FH⁸⁺ at a bond length of 0.24: a lower bound from the local energy of a Jastrow function, built term by term from a shortlist

Two electrons move around these fixed nuclei, with positions (x, y, z) in bohr:
  1: charge 9 at (0, 0, 0)
  2: charge 1 at (0, 0, 0.24)
E is the ground-state energy. In atomic units, without the constant repulsion between the nuclei, H = −∇²/2 + V, where ∇ acts on the coordinates of both electrons, u is the distance between them, and V is 1/u plus the sum over electrons and nuclei of −(charge)/(distance). Write Δ for ∇².
A variational calculation with many Gaussians gives −83.581, a little above E (computed). The task is to prove a lower bound without a basis set.

Terms that are alike share a coefficient, and are written as sums:
  Σ is over all the nuclei
  Σ_A is over nucleus 1
  Σ_B is over nucleus 2
  Σ_K is over the pair (1, 2), 0.24 apart
Inside a sum, a is an electron's distance from the first nucleus and b from the second. So |∇a| = 1 and Δa = 2/a, and c = ∇a·∇b is the cosine of the angle between the directions to the two nuclei. Also r² = x² + y² + z². A term for one electron stands for its sum over both.
Terms for both electrons depend on u and, inside a sum, on the electrons' distances a₁ and a₂ from the nucleus, on Hylleraas's coordinates s = a₁ + a₂ and t = a₁ − a₂, and on the scalar product h of their positions measured from it. In those terms p = a₁a₂, and c is instead h/p, the cosine of the angle between the electrons. Then
  |∇s|² = 2, |∇t|² = 2, |∇u|² = 2, |∇h|² = (s² + t²)/2, ∇s·∇t = 0, ∇s·∇u = s(1 − c)/u, ∇s·∇h = sc, ∇t·∇u = t(1 + c)/u, ∇t·∇h = −tc, ∇u·∇h = −u, Δs = 2s/p, Δt = −2t/p, Δu = 4/u, Δh = 0.
They may also use g = Σ(1/(0.01 + a²)), with a subscript for the electron.

The local energy of φ = exp(−S) is
  W = Hφ/φ = V + ΔS/2 − |∇S|²/2.
For any state ψ, integration by parts gives ⟨ψ|H − W|ψ⟩ = ∫|∇ψ − ψ∇φ/φ|²/2 ≥ 0, so E ≥ inf W (Barta's inequality). Here S must be finite inside the region. It may have cusps, but no kink across a surface, which would add a delta function to W. W is concave in the coefficients of S, so optimizing them is a convex problem with one constraint for each configuration, and only a few constraints are active. Adding a multiple of f to S changes W at the rate Δf/2 − ∇S·∇f. It can raise the best bound by at most its coefficient times the sum of these rates, weighted by the active constraints' Lagrange multipliers. Limits are for ε → 0⁺. Where W diverges, the constraint is that its leading coefficient is not negative, and the rates are those of that coefficient. The rates use the printed coefficients. Multipliers and optimized values are only computed. The multipliers add up to 1, apart from those where W diverges, and negligible ones are left out. “Proved” means that W ≥ the bound was verified for all configurations by interval arithmetic on boxes, with 1/r as a coordinate far away, and with each pole bounded through its coefficient. In six dimensions that is costly, so only the last S is proved. To keep it affordable, the optimization holds the coefficient of each pole at a nucleus above 0.108, and that of 1/u above 0.15. The proved bound is rounded down, and the gaps and the final percentage come from the printed energies.

Start with S = α Σ_A(a) + β Σ_B(a), a product of orbitals on all the nuclei. W's poles at the nuclei must not be negative, so α ≥ 9 and β ≥ 1. But far away all the ∇a are parallel, so |∇S|² tends to at least 200, and the best bound is only −100. S needs each cusp only near its own nucleus.

The first new term comes from a scan of logarithms and reciprocals of sums over the nuclei, with constants sized from the charges and the variational calculation. Every candidate in turn is added, with all the coefficients roughly optimized, and one is picked by how much of the gap to the computed E it closes, with a penalty for its length. The other candidates shown are sampled afterwards, favouring those that gain, but leaving out any that beat it or nearly tie.

Round 1. About 70 candidates are tried for a term γf, including these:
  f = ln(Σ(exp(−10a))), for which, with m for the sum, ∇m = Σ((−10 exp(−10a))∇a), Δm = Σ((100 − 20/a) exp(−10a)) and Δf = Δm/m − |∇m|²/m².
  f = ln(Σ(1/(0.5 + a))), for which, with m for the sum, ∇m = Σ((−1/(0.5 + a)²)∇a), Δm = Σ(2/(0.5 + a)³ − 2/(a(0.5 + a)²)) and Δf = Δm/m − |∇m|²/m².
  f = ln(5 Σ_A(exp(−5a)) + Σ_B(exp(−5a))).
  f = ln(0.7 Σ_A(exp(−20a)) + Σ_B(exp(−20a))).
With all the coefficients optimized again:
  f | best γ | bound
  ln(Σ(exp(−10a))) | −0.11 | −88.8
  ln(Σ(1/(0.5 + a))) | −2.0 | −90.2
  ln(5 Σ_A(exp(−5a)) + Σ_B(exp(−5a))) | −0.57 | −88.1
  ln(0.7 Σ_A(exp(−20a)) + Σ_B(exp(−20a))) | −0.041 | −90.6
Keep ln(5 Σ_A(exp(−5a)) + Σ_B(exp(−5a))), so that S = α Σ_A(a) + β Σ_B(a) + γ ln(5 Σ_A(exp(−5a)) + Σ_B(exp(−5a))).
Refined further, the optimum has γ ≈ −0.568, β ≈ −0.0246 and α ≈ 6.43, and before rounding gives inf W ≈ −88.1 (computed), which leaves a gap of 4.5 to the computed E.
At the optimum, the active constraints are:
  (1) electron 1 at (0.007, 0.076, 0.086), 0.11 from nucleus 1; electron 2 at (0.53/ε, 0, 0.85/ε), far away: multiplier 1
  (2) electron 1 at (ε, 0, 0), on nucleus 1; electron 2 at (0.8/ε, 0, 0.6/ε), far away: εW → α − 4.72γ − 9 (to three digits), multiplier 9.3
  (3) electron 1 at (ε, 0, 0.24), on nucleus 2; electron 2 at (1/ε, 0, 0.3/ε), far away: εW → β − 2γ − 1 (to three digits), multiplier 0.38

Later terms often gain nothing until others are there, so a larger search, which is not shown, first makes a shortlist. From about 240 simple terms, sized in the same way, it adds many to S, picking each to reduce the mean square of W's shortfall below a goal near the computed E. It then drops the least useful of them until nine are left, and repeats the adding and dropping twice more.
The later rounds go back to the S of round 1, and only decide in what order to add these terms, and when to stop. Each optimizes roughly with every unused one, then fully with the three that look best, and keeps the best of those. Their pairs are tried too, and the best pair is kept instead if it does clearly better and none of the three gains much alone. Only then are the pairs shown, without near-ties. A few other terms are drawn at random for comparison. They are never kept, and are left out if they nearly tie with the best of the three, or beat it.

Round 2. The shortlist has nine candidates for a term δf, and these look best:
  f = Σ_A(√(0.05 + a²)), Δf = Σ_A(3/√(0.05 + a²) − a²/((0.05 + a²)√(0.05 + a²))).
  f = Σ_A(ln(0.05 + a²)), Δf = Σ_A(6/(0.05 + a²) − 4a²/(0.05 + a²)²).
  f = Σ_K(ln(0.005 + ab)), Δf = Σ_K(2a/(b(0.005 + ab)) + 2b/(a(0.005 + ab)) + 2c/(0.005 + ab) − a²/(0.005 + ab)² − b²/(0.005 + ab)² − 2abc/(0.005 + ab)²).
Others, for comparison:
  f = z/√(0.02 + r²), Δf = 3r²z/((0.02 + r²)²√(0.02 + r²)) − 5z/((0.02 + r²)√(0.02 + r²)).
  f = ln(0.5 Σ_A(exp(−12a)) + Σ_B(exp(−12a))).
  f = ln(0.1 Σ_A(exp(−8a)) + Σ_B(exp(−8a))).
  f = Σ_A(1/(0.3 + s)), Δf = Σ_A(4/(0.3 + s)³ − 2s/(p(0.3 + s)²)).
With all the coefficients optimized again:
  f | rates at (1), (2), (3) | weighted sum | best δ | bound
  Σ_A(√(0.05 + a²)) | −7.7, 0, 0 | −7.7 | −0.31 | −86.7
  Σ_A(ln(0.05 + a²)) | 8.9, 0, 0 | 8.9 | 0.012 | −88.0
  Σ_K(ln(0.005 + ab)) | 2.5, 48, 48 | 470 | 0.0073 | −86.9
  z/√(0.02 + r²) | −48, 0, 0 | −48 | −0.035 | −86.8
  ln(0.5 Σ_A(exp(−12a)) + Σ_B(exp(−12a))) | 110, −11, −12 | 3.1 | no gain (meaning under about 1% of what is left to gain)
  ln(0.1 Σ_A(exp(−8a)) + Σ_B(exp(−8a))) | 23, −3.2, −7.9 | −9.8 | −0.024 | −88.0
  Σ_A(1/(0.3 + s)) | 0, 0, 0 | 0 | no gain
Keep Σ_A(√(0.05 + a²)), so that S = α Σ_A(a) + β Σ_B(a) + γ ln(5 Σ_A(exp(−5a)) + Σ_B(exp(−5a))) + δ Σ_A(√(0.05 + a²)).
Refined further, the optimum has δ ≈ −0.309, γ ≈ −0.525, β ≈ 0.0601 and α ≈ 6.63, and before rounding gives inf W ≈ −86.7 (computed), which leaves a gap of 3.1.
At the optimum, the active constraints are:
  (1) electron 1 at (−0.15, 0, 0.02), 0.15 from nucleus 1; electron 2 at (0.15, 0, 0.02), 0.15 from nucleus 1; u ≈ 0.30: multiplier 1
  (2) electron 1 at (ε, 0, 0), on nucleus 1; electron 2 at (0.58, 0, 0.65), 0.71 from nucleus 2; u ≈ 0.87: εW → α − 4.72γ − 9 (to three digits), multiplier 4.6
  (3) electron 1 at (ε, 0, 0.24), on nucleus 2; electron 2 at (0.64, 0, −0.15), 0.66 from nucleus 1; u ≈ 0.75: εW → β − 2γ − 1 (to three digits), multiplier 1

Round 3. The shortlist has eight candidates for a term ηf, and these look best:
  f = Σ_A(h/(0.3 + s)²), Δf = Σ_A(−4hs/(p(0.3 + s)³) − 4sc/(0.3 + s)³ + 12h/(0.3 + s)⁴).
  f = Σ(u/(0.3 + s)²), Δf = Σ(4/(u(0.3 + s)²) − 4s(1 − c)/(u(0.3 + s)³) − 4su/(p(0.3 + s)³) + 12u/(0.3 + s)⁴).
  f = Σ_A(u/(0.5 + s)), Δf = Σ_A(4/(u(0.5 + s)) − 2s(1 − c)/(u(0.5 + s)²) − 2su/(p(0.5 + s)²) + 4u/(0.5 + s)³).
Others, for comparison:
  f = ln(Σ(1/(0.01 + a²))), for which, with m for the sum, ∇m = Σ((−2a/(0.01 + a²)²)∇a), Δm = Σ(8a²/(0.01 + a²)³ − 6/(0.01 + a²)²) and Δf = Δm/m − |∇m|²/m².
  f = Σ_A(t²/(0.5 + s + u)), Δf = Σ_A(4/(0.5 + s + u) − 4t²/(p(0.5 + s + u)) − 4t²(2 + c)/(u(0.5 + s + u)²) − 2st²/(p(0.5 + s + u)²) + 4st²(1 − c)/(u(0.5 + s + u)³) + 8t²/(0.5 + s + u)³).
  f = Σ(t²/(0.3 + s + u)²), Δf = Σ(4/(0.3 + s + u)² − 4t²/(p(0.3 + s + u)²) − 8t²(2 + c)/(u(0.3 + s + u)³) − 4st²/(p(0.3 + s + u)³) + 12st²(1 − c)/(u(0.3 + s + u)⁴) + 24t²/(0.3 + s + u)⁴).
With all the coefficients optimized again:
  f | rates at (1), (2), (3) | weighted sum | best η | bound
  Σ_A(h/(0.3 + s)²) | 8.0, 0, 0 | 8 | 0.086 | −86.12
  Σ(u/(0.3 + s)²) | −38, −1.1, −1.3 | −44 | −0.024 | −85.83
  Σ_A(u/(0.5 + s)) | −14, −0.46, 0 | −16 | −0.083 | −85.79
  ln(Σ(1/(0.01 + a²))) | 70, 0, 0 | 70 | 0.0043 | −86.50
  Σ_A(t²/(0.5 + s + u)) | 1.8, −0.93, 0 | −2.5 | no gain
  Σ(t²/(0.3 + s + u)²) | 4.0, −0.60, −0.66 | 0.58 | no gain
Keep Σ_A(u/(0.5 + s)), so that S = α Σ_A(a) + β Σ_B(a) + γ ln(5 Σ_A(exp(−5a)) + Σ_B(exp(−5a))) + δ Σ_A(√(0.05 + a²)) + η Σ_A(u/(0.5 + s)).
Refined further, the optimum has η ≈ −0.0806, δ ≈ −0.502, γ ≈ −0.522, β ≈ 0.0659 and α ≈ 6.65, and before rounding gives inf W ≈ −85.79 (computed), which leaves a gap of 2.2.
At the optimum, the active constraints are:
  (1) electron 1 at (0.063, 0, 0.004), 0.063 from nucleus 1; electron 2 at (0.364, 0, 0.109), 0.38 from nucleus 1; u ≈ 0.32: multiplier 0.67
  (2) electron 1 at (0.12, 0, 0.02), 0.12 from nucleus 1; electron 2 at (−0.12, 0, 0.02), 0.12 from nucleus 1; u ≈ 0.24: multiplier 0.33
  (3) electron 1 at (ε, 0, 0.24), on nucleus 2; electron 2 at (0.02, 0, 0.03), 0.036 from nucleus 1; u ≈ 0.21: εW → β − 2γ − 1 (to three digits), multiplier 1.1

Round 4. The shortlist has seven candidates for a term ζf, and these look best:
  f = Σ_A(ln(0.05 + a²)).
  f = Σ_A(t²/(0.2 + u)²), Δf = Σ_A(4/(0.2 + u)² − 4t²/(p(0.2 + u)²) − 8t²(2 + c)/(u(0.2 + u)³) + 12t²/(0.2 + u)⁴).
  f = Σ_A(h/(0.3 + s)²).
Another, for comparison:
  f = ln(2 Σ_A(exp(−20a)) + Σ_B(exp(−20a))).
With all the coefficients optimized again:
  f | rates at (1), (2), (3) | weighted sum | best ζ | bound
  Σ_A(ln(0.05 + a²)) | 5.2, 12, 0 | 7.4 | 0.043 | −85.66
  Σ_A(t²/(0.2 + u)²) | −41, 10, 0 | −24 | −0.029 | −85.29
  Σ_A(h/(0.3 + s)²) | −8.8, 8.6, 0 | −3.1 | −0.19 | −85.41
  ln(2 Σ_A(exp(−20a)) + Σ_B(exp(−20a))) | 0.10, 40, −20 | −8.7 | −0.0042 | −85.76
Keep Σ_A(t²/(0.2 + u)²), so that S = α Σ_A(a) + β Σ_B(a) + γ ln(5 Σ_A(exp(−5a)) + Σ_B(exp(−5a))) + δ Σ_A(√(0.05 + a²)) + η Σ_A(u/(0.5 + s)) + ζ Σ_A(t²/(0.2 + u)²).
Refined further, the optimum has ζ ≈ −0.0293, η ≈ −0.153, δ ≈ −0.482, γ ≈ −0.521, β ≈ 0.0685 and α ≈ 6.65, and before rounding gives inf W ≈ −85.3 (computed), which leaves a gap of 1.7.
At the optimum, the active constraints are:
  (1) electron 1 at (−0.02, 0.117, 0.032), 0.12 from nucleus 1; electron 2 at (0.12, 0, 0.034), 0.12 from nucleus 1; u ≈ 0.18: multiplier 0.54
  (2) electron 1 at (0.078, 0.001, −0.006), 0.078 from nucleus 1; electron 2 at (0.296, 0, 0.148), 0.31 from nucleus 2; u ≈ 0.27: multiplier 0.26
  (3) electron 1 at (0.05, 0.01, −0.03), 0.059 from nucleus 1; electron 2 at (0.9/ε, 0, −0.4/ε), far away: multiplier 0.2
  (4) electron 1 at (ε, 0, 0), on nucleus 1; electron 2 at (1/ε, 0, −0.1/ε), far away: εW → α − 4.72γ − 9 (to three digits), multiplier 1.5
  (5) electron 1 at (ε, 0, 0.24), on nucleus 2; electron 2 at (0.13, 0, 0.08), 0.15 from nucleus 1; u ≈ 0.21: εW → β − 2γ − 1 (to three digits), multiplier 1

Round 5. The shortlist has six candidates for a term κf, and these look best:
  f = Σ(t²/(0.3 + s)³), Δf = Σ(4/(0.3 + s)³ − 4t²/(p(0.3 + s)³) − 6st²/(p(0.3 + s)⁴) + 24t²/(0.3 + s)⁵).
  f = Σ_A(h/(0.3 + s)²).
  f = Σ_K(ln(0.005 + ab)).
Others, for comparison:
  f = ln(0.2 Σ_A(exp(−12a)) + Σ_B(exp(−12a))).
  f = ln(0.7 Σ_A(exp(−5a)) + Σ_B(exp(−5a))).
  f = Σ_K(b/(0.03 + a)), Δf = Σ_K(2/(b(0.03 + a)) − 2b/(a(0.03 + a)²) − 2c/(0.03 + a)² + 2b/(0.03 + a)³).
  f = Σ_A(ln(0.1 + s)), Δf = Σ_A(2s/(p(0.1 + s)) − 2/(0.1 + s)²).
With all the coefficients optimized again:
  f | rates at (1), (2), (3), (4), (5) | weighted sum | best κ | bound
  Σ(t²/(0.3 + s)³) | 16, 1.0, 0, 0, −5.1 | 3.8 | 0.028 | −85.23
  Σ_A(h/(0.3 + s)²) | 0.73, −7.5, 0, 0, 0 | −1.6 | −0.11 | −85.18
  Σ_K(ln(0.005 + ab)) | −55, −52, 14, 48, 48 | 80 | 0.0013 | −85.24
  ln(0.2 Σ_A(exp(−12a)) + Σ_B(exp(−12a))) | 37, 40, 56, −9.4, −12 | 15 | 0.0031 | −85.27
  ln(0.7 Σ_A(exp(−5a)) + Σ_B(exp(−5a))) | 5.3, 14, 24, −3.5, −4.1 | 2.0 | 0.028 | −85.27
  Σ_K(b/(0.03 + a)) | 150, 100, 7.8, −270, 3.7 | −290 | no gain
  Σ_A(ln(0.1 + s)) | −12, −7.9, 0, 0, 0 | −8.5 | no gain
Some pairs, as κf + νg:
  f | g | best κ, ν | bound
  Σ_A(h/(0.3 + s)²) | Σ_K(ln(0.005 + ab)) | −0.12, 0.0018 | −85.12
  Σ(t²/(0.3 + s)³) | Σ_K(ln(0.005 + ab)) | 0.041, 0.0054 | −85.08
  Σ_A(h/(0.3 + s)²) | Σ(t²/(0.3 + s)³) | −0.12, 0.035 | −85.11
Keep Σ(t²/(0.3 + s)³) and Σ_K(ln(0.005 + ab)), so that S = α Σ_A(a) + β Σ_B(a) + γ ln(5 Σ_A(exp(−5a)) + Σ_B(exp(−5a))) + δ Σ_A(√(0.05 + a²)) + η Σ_A(u/(0.5 + s)) + ζ Σ_A(t²/(0.2 + u)²) + κ Σ(t²/(0.3 + s)³) + ν Σ_K(ln(0.005 + ab)).
Refined further, the optimum has ν ≈ 0.00544, κ ≈ 0.0414, ζ ≈ −0.0492, η ≈ −0.148, δ ≈ −0.432, γ ≈ −0.508, β ≈ 0.0447 and α ≈ 6.63, and before rounding gives inf W ≈ −85.08 (computed), which leaves a gap of 1.5.
At the optimum, the active constraints are:
  (1) electron 1 at (0.059, 0.001, −0.056), 0.081 from nucleus 1; electron 2 at (0.125, 0, 0.109), 0.17 from nucleus 1; u ≈ 0.18: multiplier 0.62
  (2) electron 1 at (0.06, 0, 0), 0.060 from nucleus 1; electron 2 at (1/ε, 0, −0.2/ε), far away: multiplier 0.23
  (3) electron 1 at (0.02, 0, 0.07), 0.073 from nucleus 1; electron 2 at (−0.03, 0, 0.83), 0.59 from nucleus 2; u ≈ 0.76: multiplier 0.15
  (4) electron 1 at (ε, 0, 0.24), on nucleus 2; electron 2 at (0.08, 0, 0.05), 0.094 from nucleus 1; u ≈ 0.21: εW → β − 2γ − 5.12κ + 48ν − 1 (to three digits), multiplier 0.42

Round 6. The shortlist has four candidates for a term τf, and these look best:
  f = Σ(1/((0.1 + a₁²)(0.1 + a₂²))).
  f = Σ_A(ln(0.05 + a²)).
  f = Σ_A(h/(0.3 + s)²).
Others, for comparison:
  f = z/√(0.02 + r²).
  f = ln(10 Σ_A(exp(−12a)) + Σ_B(exp(−12a))).
With all the coefficients optimized again:
  f | rates at (1), (2), (3), (4) | weighted sum | best τ | bound
  Σ(1/((0.1 + a₁²)(0.1 + a₂²))) | −300, 0, −190, 0 | −210 | −0.00012 | −85.07
  Σ_A(ln(0.05 + a²)) | 16, 33, 9.9, 0 | 19 | 0.040 | −84.63
  Σ_A(h/(0.3 + s)²) | −1.1, 0, −5.8, 0 | −1.6 | −0.12 | −84.91
  z/√(0.02 + r²) | 30, 1.6, −81, 0 | 6.8 | no gain
  ln(10 Σ_A(exp(−12a)) + Σ_B(exp(−12a))) | −5.6, 15, 31, −7.7 | 1.4 | no gain
Keep Σ_A(ln(0.05 + a²)), so that S = α Σ_A(a) + β Σ_B(a) + γ ln(5 Σ_A(exp(−5a)) + Σ_B(exp(−5a))) + δ Σ_A(√(0.05 + a²)) + η Σ_A(u/(0.5 + s)) + ζ Σ_A(t²/(0.2 + u)²) + κ Σ(t²/(0.3 + s)³) + ν Σ_K(ln(0.005 + ab)) + τ Σ_A(ln(0.05 + a²)).
Refined further, the optimum has τ ≈ 0.0408, ν ≈ 0.00579, κ ≈ 0.0471, ζ ≈ −0.069, η ≈ −0.172, δ ≈ −0.383, γ ≈ −0.512, β ≈ 0.0504 and α ≈ 6.45, and before rounding gives inf W ≈ −84.63 (computed), which leaves a gap of 1.0.
At the optimum, the active constraints are:
  (1) electron 1 at (0.04, 0.15, 0.05), 0.16 from nucleus 1; electron 2 at (0.15, 0, 0.04), 0.16 from nucleus 1; u ≈ 0.19: multiplier 0.64
  (2) electron 1 at (0.035, 0, −0.033), 0.048 from nucleus 1; electron 2 at (0.22, 0, 0.117), 0.25 from nuclei 1 and 2; u ≈ 0.24: multiplier 0.24
  (3) electron 1 at (0.021, 0.011, −0.012), 0.027 from nucleus 1; electron 2 at (0.8/ε, 0, −0.6/ε), far away: multiplier 0.06
  (4) electron 1 at (0.015, 0, 0.044), 0.046 from nucleus 1; electron 2 at (0.306, 0, 0.005), 0.31 from nucleus 1; u ≈ 0.29: multiplier 0.04
  (5) electron 1 at (0, 0, 0.27), 0.030 from nucleus 2; electron 2 at (0.12, 0, 0), 0.12 from nucleus 1; u ≈ 0.30: multiplier 0.02
  (6) electron 1 at (ε, 0, 0.24), on nucleus 2; electron 2 at (0.09, 0, 0.05), 0.10 from nucleus 1; u ≈ 0.21: εW → β − 2γ − 5.12κ + 48ν − 1 (to three digits), multiplier 0.045

Round 7. The shortlist has three candidates for a term ξf:
  f = Σ(1/((0.1 + a₁²)(0.1 + a₂²))).
  f = Σ(u/(0.3 + s)²).
  f = Σ_A(h/(0.3 + s)²).
Others, for comparison:
  f = (g₁ − g₂)².
  f = Σ_A(t²/(0.1 + s + u)²), Δf = Σ_A(4/(0.1 + s + u)² − 4t²/(p(0.1 + s + u)²) − 8t²(2 + c)/(u(0.1 + s + u)³) − 4st²/(p(0.1 + s + u)³) + 12st²(1 − c)/(u(0.1 + s + u)⁴) + 24t²/(0.1 + s + u)⁴).
  f = Σ(1/((0.02 + a₁²)(0.02 + a₂²))).
With all the coefficients optimized again:
  f | rates at (1), (2), (3), (4), (5), (6) | weighted sum | best ξ | bound
  Σ(1/((0.1 + a₁²)(0.1 + a₂²))) | 730, 610, 0, −420, −240, 0 | 590 | 0.00069 | −84.36
  Σ(u/(0.3 + s)²) | 7.3, −3.2, 0, −18, −85, −3.2 | 1.3 | no gain
  Σ_A(h/(0.3 + s)²) | −2.6, −3.5, 0, −3.5, 0.065, 0 | −2.6 | −0.11 | −84.39
  (g₁ − g₂)² | 190000, −780000, −3800000, −1900000, −1500000, 0 | −400000 | −0.00000026 | −84.58
  Σ_A(t²/(0.1 + s + u)²) | 5.46, −13.0, 0, −15.1, 2.63, 0 | −0.18 | no gain
  Σ(1/((0.02 + a₁²)(0.02 + a₂²))) | 50000, −3800, 0, −15000, −20000, 0 | 30000 | 0.0000078 | −84.44
Keep Σ(1/((0.1 + a₁²)(0.1 + a₂²))), so that S = α Σ_A(a) + β Σ_B(a) + γ ln(5 Σ_A(exp(−5a)) + Σ_B(exp(−5a))) + δ Σ_A(√(0.05 + a²)) + η Σ_A(u/(0.5 + s)) + ζ Σ_A(t²/(0.2 + u)²) + κ Σ(t²/(0.3 + s)³) + ν Σ_K(ln(0.005 + ab)) + τ Σ_A(ln(0.05 + a²)) + ξ Σ(1/((0.1 + a₁²)(0.1 + a₂²))).
Refined further, the optimum has ξ ≈ 0.000686, τ ≈ 0.0696, ν ≈ 0.00832, κ ≈ 0.0596, ζ ≈ −0.0787, η ≈ −0.175, δ ≈ −0.358, γ ≈ −0.504, β ≈ 0.127 and α ≈ 6.44, and before rounding gives inf W ≈ −84.36 (computed), which leaves a gap of 0.78.
At the optimum, the active constraints with the largest multipliers are:
  (1) electron 1 at (0.01, 0.126, 0.083), 0.15 from nucleus 1; electron 2 at (0.126, 0, 0.083), 0.15 from nucleus 1; u ≈ 0.17: multiplier 0.549
  (2) electron 1 at (−0.01, 0, −0.038), 0.039 from nucleus 1; electron 2 at (0.247, 0, −0.111), 0.27 from nucleus 1; u ≈ 0.27: multiplier 0.24
  (3) electron 1 at (0.13, 0, −0.09), 0.16 from nucleus 1; electron 2 at (0.13, 0, 0.09), 0.16 from nucleus 1; u ≈ 0.18: multiplier 0.06
  (4) electron 1 at (0, 0, −0.14), 0.14 from nucleus 1; electron 2 at (0.46, 0, −0.11), 0.47 from nucleus 1; u ≈ 0.46: multiplier 0.05

Round 8. The shortlist has two candidates for a term θf:
  f = Σ(u/(0.3 + s)²).
  f = Σ_A(h/(0.3 + s)²).
Others, for comparison:
  f = ln(Σ(1/(0.3 + a))), for which, with m for the sum, ∇m = Σ((−1/(0.3 + a)²)∇a), Δm = Σ(2/(0.3 + a)³ − 2/(a(0.3 + a)²)) and Δf = Δm/m − |∇m|²/m².
  f = Σ_A(h/(0.1 + s)²), Δf = Σ_A(−4hs/(p(0.1 + s)³) − 4sc/(0.1 + s)³ + 12h/(0.1 + s)⁴).
With all the coefficients optimized again:
  f | best θ | bound
  Σ(u/(0.3 + s)²) | no gain
  Σ_A(h/(0.3 + s)²) | −0.11 | −84.13
  ln(Σ(1/(0.3 + a))) | −0.056 | −84.34
  Σ_A(h/(0.1 + s)²) | −0.041 | −84.18
Keep Σ_A(h/(0.3 + s)²), so that S = α Σ_A(a) + β Σ_B(a) + γ ln(5 Σ_A(exp(−5a)) + Σ_B(exp(−5a))) + δ Σ_A(√(0.05 + a²)) + η Σ_A(u/(0.5 + s)) + ζ Σ_A(t²/(0.2 + u)²) + κ Σ(t²/(0.3 + s)³) + ν Σ_K(ln(0.005 + ab)) + τ Σ_A(ln(0.05 + a²)) + ξ Σ(1/((0.1 + a₁²)(0.1 + a₂²))) + θ Σ_A(h/(0.3 + s)²).
Refined further, the optimum has θ ≈ −0.11, ξ ≈ 0.000591, τ ≈ 0.0671, ν ≈ 0.00527, κ ≈ 0.0508, ζ ≈ −0.0615, η ≈ −0.213, δ ≈ −0.434, γ ≈ −0.505, β ≈ 0.126 and α ≈ 6.5, and before rounding gives inf W ≈ −84.13 (computed), which leaves a gap of 0.55.

Round 9. The shortlist has one candidate for a term ωf:
  f = Σ(u/(0.3 + s)²).
Others, for comparison:
  f = Σ(t²/(0.5 + s + u)), Δf = Σ(4/(0.5 + s + u) − 4t²/(p(0.5 + s + u)) − 4t²(2 + c)/(u(0.5 + s + u)²) − 2st²/(p(0.5 + s + u)²) + 4st²(1 − c)/(u(0.5 + s + u)³) + 8t²/(0.5 + s + u)³).
  f = Σ(1/(0.3 + s)), Δf = Σ(4/(0.3 + s)³ − 2s/(p(0.3 + s)²)).
  f = Σ_A(u³/(0.5 + s)³), Δf = Σ_A(24u/(0.5 + s)³ − 18su(1 − c)/(0.5 + s)⁴ − 6su³/(p(0.5 + s)⁴) + 24u³/(0.5 + s)⁵).
With all the coefficients optimized again:
  f | best ω | bound
  Σ(u/(0.3 + s)²) | 0.014 | −84.05
  Σ(t²/(0.5 + s + u)) | no gain
  Σ(1/(0.3 + s)) | 0.011 | −84.10
  Σ_A(u³/(0.5 + s)³) | 0.033 | −84.12
Keep Σ(u/(0.3 + s)²), so that S = α Σ_A(a) + β Σ_B(a) + γ ln(5 Σ_A(exp(−5a)) + Σ_B(exp(−5a))) + δ Σ_A(√(0.05 + a²)) + η Σ_A(u/(0.5 + s)) + ζ Σ_A(t²/(0.2 + u)²) + κ Σ(t²/(0.3 + s)³) + ν Σ_K(ln(0.005 + ab)) + τ Σ_A(ln(0.05 + a²)) + ξ Σ(1/((0.1 + a₁²)(0.1 + a₂²))) + θ Σ_A(h/(0.3 + s)²) + ω Σ(u/(0.3 + s)²).
Refined further, the optimum has ω ≈ 0.0139, θ ≈ −0.166, ξ ≈ 0.000473, τ ≈ 0.0624, ν ≈ 0.00689, κ ≈ 0.0543, ζ ≈ −0.0586, η ≈ −0.301, δ ≈ −0.4, γ ≈ −0.522, β ≈ 0.111 and α ≈ 6.42, and before rounding gives inf W ≈ −84.05 (computed), which leaves a gap of 0.47.

With the coefficients rounded one at a time, optimizing the rest again, and with room left for the interval arithmetic,
  S = 6.422 Σ_A(a) + 0.116 Σ_B(a) − 0.521 ln(5 Σ_A(exp(−5a)) + Σ_B(exp(−5a))) − 0.41 Σ_A(√(0.05 + a²)) − 0.301 Σ_A(u/(0.5 + s)) − 0.06 Σ_A(t²/(0.2 + u)²) + 0.055 Σ(t²/(0.3 + s)³) + 0.007 Σ_K(ln(0.005 + ab)) + 0.064 Σ_A(ln(0.05 + a²)) + 0.0005 Σ(1/((0.1 + a₁²)(0.1 + a₂²))) − 0.167 Σ_A(h/(0.3 + s)²) + 0.014 Σ(u/(0.3 + s)²)
is proved to give E ≥ −84.1. Without the electrons' repulsion the energy would be −89.11 (computed), so the bound recovers about 91% of what the repulsion adds.